Bound states of a network with eleven attractive vertices and one lead

The wires are AB, AC, BL, CD, CE, DF, EG, FH, GJ, JK, JL of length 1; HI of length 2. A half-infinite lead starts at C. A continuous ψ has the energy ∫ψ′² + Σαψ(vertex)², with α = −3/2 at A, F, G, H and L; α = −1 at B, C, D, E, I and K; α = 0 at J. Count the levels λ = −κ² below the continuum, and bound them.

Bounds on λ and κ are rounded outwards (lower ones down, upper ones up), and for the supersolution κ coth κℓ is rounded down and κ/sinh κℓ up. Percentages and factors come from the printed bounds, and are rounded up.

For given vertex values, named after the vertices, the least energy is approached with ψ linear on the wires and nearly constant on the leads:

A²/2 + B² + 2C² + D² + E² + F²/2 + G²/2 − I²/2 + 3J² + L²/2 − 2AB − 2AC − 2BL − 2CD − 2CE − 2DF − 2EG − 2FH − 2GJ − HI − 2JK − 2JL
= −(1/2)(I + H)² + (1/2)(H − 2F)² − (3/2)(F + 2D/3)² + (5/3)(D − 3C/5)² + (1/2)(A − 2B − 2C)² − (B + 2C + L)² + (17/5)(C − 5E/17 + 10L/17)² + (12/17)(E − 17G/12 + 5L/6)² − (11/12)(G + 12J/11 − 10L/11)² + (13/22)(L − 42J/13)² − (27/13)(J + 13K/27)² + (13/27)K².

With five negative squares, there are exactly five negative levels.

Cutting every wire at its midpoint lowers all levels, and forcing ψ = 0 at a vertex's neighbours raises the lowest. Either way, each attractive vertex is left at the centre of a star, whose κ solves one equation.

vertex | cut star | pinned star
A, F, G, L | κ[2 tanh(κ/2)] = 3/2, κ ≤ 1.307 | unbound: Σ1/ℓ = 2 ≥ 3/2
B, D, E | κ[2 tanh(κ/2)] = 1, κ ≤ 1.044 | unbound: Σ1/ℓ = 2 ≥ 1
C | κ[1 + 3 tanh(κ/2)] = 1, κ ≤ 0.553 | unbound: Σ1/ℓ = 3 ≥ 1
H | κ[tanh(κ/2) + tanh(κ)] = 3/2, κ ≤ 1.133 | unbound: Σ1/ℓ = 3/2 ≥ 3/2
I | κ[tanh(κ)] = 1, κ ≤ 1.2 | κ[coth(2κ)] = 1, κ ≥ 0.957
K | κ[tanh(κ/2)] = 1, κ ≤ 1.544 | unbound: Σ1/ℓ = 1 ≥ 1

So −2.39 ≤ λ₁ ≤ −0.915.

For given vertex values, the least energy plus κ²∫ψ² is a quadratic form. Its matrix Q has the diagonal α + κ×(leads) + Σκ coth κℓ and the off-diagonals −κ/sinh κℓ. At κ = 1.15, (κ coth κℓ, κ/sinh κℓ) is (1.406, 0.810) for ℓ = 1; (1.173, 0.233) for ℓ = 2. Rounded down and applied to (12, 10, 8, 22, 8, 41, 9, 44, 60, 6, 12, 10), Q gives

A: 1.312×12 − 0.810×(10 + 8) = 1.164
B: 1.812×10 − 0.810×(12 + 10) = 0.3
C: 4.368×8 − 0.810×(12 + 22 + 8) = 0.924
D: 1.812×22 − 0.810×(8 + 41) = 0.174
E: 1.812×8 − 0.810×(8 + 9) = 0.726
F: 1.312×41 − 0.810×(22 + 44) = 0.332
G: 1.312×9 − 0.810×(8 + 6) = 0.468
H: 1.079×44 − 0.810×41 − 0.233×60 = 0.286
I: 0.173×60 − 0.233×44 = 0.128
J: 4.218×6 − 0.810×(9 + 12 + 10) = 0.198
K: 0.406×12 − 0.810×6 = 0.012
L: 1.312×10 − 0.810×(10 + 6) = 0.16

Such a positive vector with no negative row (a supersolution) makes Q positive semidefinite, so λ₁ ≥ −1.3225. In general Q has one negative pivot for each level below −κ². Take the pivots from A to L.

At κ = 1.145 they are 1.31, 1.30, 3.66, 1.63, 1.61, 0.897, 0.894, 0.337, 0.0057, 3.35, 0.207, 0.098, and at 1.144 the negative one is L's −0.34, so −1.3111 ≤ λ₁ ≤ −1.3087.
At κ = 1.086 they are 1.23, 1.17, 3.36, 1.53, 1.50, 0.774, 0.769, 0.090, −0.585, 3.22, 0.152, 0.0024, and at 1.085 the negative ones are I's −0.63 and L's −0.0068, so −1.1794 ≤ λ₂ ≤ −1.1772.
At κ = 0.894 they are 1.01, 0.740, 2.09, 1.14, 1.02, 0.249, 0.0083, −91.8, −0.053, 3.08, 0.0031, 0.847, and at 0.893 the negative ones are G's −0.0072, I's −0.056 and K's −0.0020, so −0.7993 ≤ λ₃ ≤ −0.7974.
At κ = 0.84 they are 0.950, 0.613, 1.54, 0.932, 0.645, −0.282, 1.37, 0.047, −2.34, 1.32, −0.378, 0.0025, and at 0.839 the negative ones are F's −0.31, I's −5.0, K's −0.40 and L's −0.016, so −0.7056 ≤ λ₄ ≤ −0.7039.
At κ = 0.652 they are 0.776, 0.155, −6.18, 1.42, 1.40, 0.156, 0.131, −6.23, −0.221, −1.99, 0.574, 0.015, and at 0.651 the negative ones are C's −6.3, H's −6.4, I's −0.22, J's −2.1 and L's −0.0016, so −0.4252 ≤ λ₅ ≤ −0.4238.

Against those upper bounds, κ² of the deepest cut stars overstates the binding energies by at most 83%, 46%, a factor of 2.2, a factor of 2.5 and a factor of 4.1, and the supersolution, with κ set just above the numerical ground state's, overstates the first by at most 1.1%.

With R the inverse of the zero-energy form's matrix, changing one α by −1/Rᵥᵥ makes that form singular, and a level passes through zero.

vertex | α | Rᵥᵥ | the count becomes
A | −3/2 | 12/13 | 6 for α < −31/12 ≈ −2.58
B | −1 | −1/13 | 4 for α ≥ 12
C | −1 | 15/26 | 6 for α < −41/15 ≈ −2.73
D | −1 | 21/26 | 6 for α < −47/21 ≈ −2.24
E | −1 | −11/26 | 4 for α ≥ 15/11 ≈ 1.36
F | −3/2 | −4/13 | 4 for α ≥ 7/4
G | −3/2 | 4/13 | 6 for α < −19/4
H | −3/2 | 10/13 | 6 for α < −14/5
I | −1 | −16/13 | 4 for α ≥ −3/16 ≈ −0.188
J | 0 | 0 | 5 for every α
K | −1 | 27/13 | 6 for α < −40/27 ≈ −1.48
L | −3/2 | 22/13 | 6 for α < −23/11 ≈ −2.09